3-state clock chain, with J₁, J₂ and J₃

An infinite chain has angles φ that are multiples of 120°. The energy is the sum over i of w = J₁·2cos(φᵢ − φᵢ₋₁) + J₂·2cos(φᵢ − φᵢ₋₂) + J₃·2cos(φᵢ − φᵢ₋₃). Bound the least energy per site, E₀, over all sequences, for (J₁, J₂, J₃) = (3, 2, 3), (−2, 2, −3) and (−6, −3, 1).

Only the turns φᵢ − φᵢ₋₁ matter. Write each as a digit, in units of 120°. A sequence is a walk v → v′ on 9 states, the last two symbols, and w(x) is the cost of appending x. For any function u, u(v′) − u(v) telescopes, so E₀ ≥ min [w + u(v′) − u(v)] over all steps. Any cycle's mean cost is an upper bound, and the best u reaches the minimum mean cycle.

For (3, 2, 3), no step is cheaper than appending 1 to 00, so E₀ ≥ −3 − 2 − 3 = −8. Let fₖ(v) = min [w + fₖ₋₁(v′)], with f₀ = 0, be the least cost of k steps from v.

v | w(0) | w(1) | w(2) | f₁ | f₂ | f₃ | f₄
00 | 16 | −8 | −8 | −8 | −16 | −18 | −26
01 | 1 | −8 | 7 | −8 | −10 | −18 | −23
02 | 1 | 7 | −8 | −8 | −10 | −18 | −23
10 | 7 | −8 | 1 | −8 | −16 | −18 | −26
11 | 1 | 1 | −2 | −2 | −10 | −15 | −20
12 | 10 | −2 | −8 | −8 | −10 | −18 | −23
20 | 7 | 1 | −8 | −8 | −16 | −18 | −26
21 | 10 | −8 | −2 | −8 | −10 | −18 | −23
22 | 1 | −2 | 1 | −2 | −10 | −15 | −20

Cutting the walk into free pieces of k steps gives E₀ ≥ min fₖ/k = −8, −8, −6, −13/2. Karp's algorithm finds the cycle (011), which gives E₀ ≤ −5, leaving gaps of 14%, 14%, 4.8%, 7.1%. Gaps are relative to the full range of the energy per site, from the minimum to the maximum mean cycle, 21. Take u = min [fₖ + 5k] over k = 0 to 4. Then no excess Δ = w + u(v′) − u(v) + 5 is negative:

v | u | Δ(0) | Δ(1) | Δ(2)
00 | −6 | 21 | 0 | 0
01 | −3 | 3 | 0 | 12
02 | −3 | 3 | 12 | 0
10 | −6 | 12 | 0 | 9
11 | 0 | 0 | 6 | 0
12 | −3 | 12 | 3 | 0
20 | −6 | 12 | 9 | 0
21 | −3 | 12 | 0 | 3
22 | 0 | 0 | 0 | 6

Δ vanishes along 11 → 10 → 01 → 11, which repeats (011), so E₀ = −J₂ − J₃ = −5. Other cycles, such as (022) and (1122), have no excess either. In all, 10 steps on 8 states lie on such cycles. The largest eigenvalue of their adjacency matrix is the root 1.3247 of x³ − x − 1, whose logarithm, 0.281, is the residual entropy per site. Now vary J₂ alone. As E₀ is concave, certificates at the crossings and limits (not shown) prove the whole table.

a ground state | E₀ | range
(12) | 2J₂ − 6 | J₂ ≤ 0
(1122) | (J₂ − 12)/2 | 0 ≤ J₂ ≤ 2
(011) | −3 − J₂ | J₂ ≥ 2

For (−2, 2, −3), no step is cheaper than appending 0 to 12, so E₀ ≥ −4 − 2 − 6 = −12.

v | w(0) | w(1) | w(2) | f₁ | f₂ | f₃ | f₄
00 | −6 | 3 | 3 | −6 | −12 | −18 | −24
01 | −3 | 3 | 0 | −3 | −12 | −18 | −21
02 | −3 | 0 | 3 | −3 | −12 | −18 | −21
10 | 3 | 3 | −6 | −6 | −9 | −18 | −24
11 | −3 | −6 | 9 | −6 | −12 | −18 | −24
12 | −12 | 9 | 3 | −12 | −18 | −21 | −30
20 | 3 | −6 | 3 | −6 | −9 | −18 | −24
21 | −12 | 3 | 9 | −12 | −18 | −21 | −30
22 | −3 | 9 | −6 | −6 | −12 | −18 | −24

So E₀ ≥ min fₖ/k = −12, −9, −7, −15/2. Karp's algorithm finds the cycle (0), which gives E₀ ≤ −6, leaving gaps of 40%, 20%, 6.7%, 10%. Gaps are relative to the full range, 15. Take u = min [fₖ + 6k] over k = 0 to 4. Then no excess Δ = w + u(v′) − u(v) + 6 is negative:

v | u | Δ(0) | Δ(1) | Δ(2)
00 | 0 | 0 | 9 | 9
01 | 0 | 3 | 9 | 0
02 | 0 | 3 | 0 | 9
10 | 0 | 9 | 9 | 0
11 | 0 | 3 | 0 | 9
12 | −6 | 0 | 15 | 15
20 | 0 | 9 | 0 | 9
21 | −6 | 0 | 15 | 15
22 | 0 | 3 | 9 | 0

Δ vanishes along 00 → 00, which repeats (0), so E₀ = 2J₁ + 2J₂ + 2J₃ = −6. The only other such cycles, (1), (2), (012) and (021), share no state with it or each other, so there is no residual entropy. Now vary J₃ alone.

a ground state | E₀ | range
(0) | 2J₃ | J₃ ≤ −2
(0102) | (J₃ − 6)/2 | −2 ≤ J₃ ≤ 0
(01) | −3 − J₃ | J₃ ≥ 0

For (−6, −3, 1), no step is cheaper than appending 0 to 10, so E₀ ≥ −12 − 6 − 1 = −19.

v | w(0) | w(1) | w(2) | f₁ | f₂ | f₃ | f₄
00 | −16 | 8 | 8 | −16 | −32 | −48 | −64
01 | −10 | 8 | 2 | −10 | −29 | −45 | −61
02 | −10 | 2 | 8 | −10 | −29 | −45 | −61
10 | −19 | 8 | 11 | −19 | −35 | −51 | −67
11 | −10 | 11 | −1 | −10 | −29 | −45 | −61
12 | −7 | −1 | 8 | −7 | −26 | −42 | −58
20 | −19 | 11 | 8 | −19 | −35 | −51 | −67
21 | −7 | 8 | −1 | −7 | −26 | −42 | −58
22 | −10 | −1 | 11 | −10 | −29 | −45 | −61

So E₀ ≥ min fₖ/k = −19, −35/2, −17, −67/4. Karp's algorithm finds the cycle (0), which gives E₀ ≤ −16, leaving gaps of 11%, 5.6%, 3.7%, 2.8%. Gaps are relative to the full range, 27. Take u = min [fₖ + 16k] over k = 0 to 4. Then no excess Δ = w + u(v′) − u(v) + 16 is negative:

v | u | Δ(0) | Δ(1) | Δ(2)
00 | 0 | 0 | 24 | 24
01 | 0 | 3 | 24 | 18
02 | 0 | 3 | 18 | 24
10 | −3 | 0 | 27 | 30
11 | 0 | 3 | 27 | 15
12 | 0 | 6 | 15 | 24
20 | −3 | 0 | 30 | 27
21 | 0 | 6 | 24 | 15
22 | 0 | 3 | 15 | 27

Δ vanishes along 00 → 00, which repeats (0), so E₀ = 2J₁ + 2J₂ + 2J₃ = −16. No other cycle ties. A cheapest fault, …(0) 100 (0)…, pays 24 on 00 → 01 and 3 on 01 → 10, or 27 in all. Now vary J₂ alone.

a ground state | E₀ | range
(0) | 2J₂ − 10 | J₂ ≤ 3/2
(001) | −7 | 3/2 ≤ J₂ ≤ 3
(01) | −4 − J₂ | J₂ ≥ 3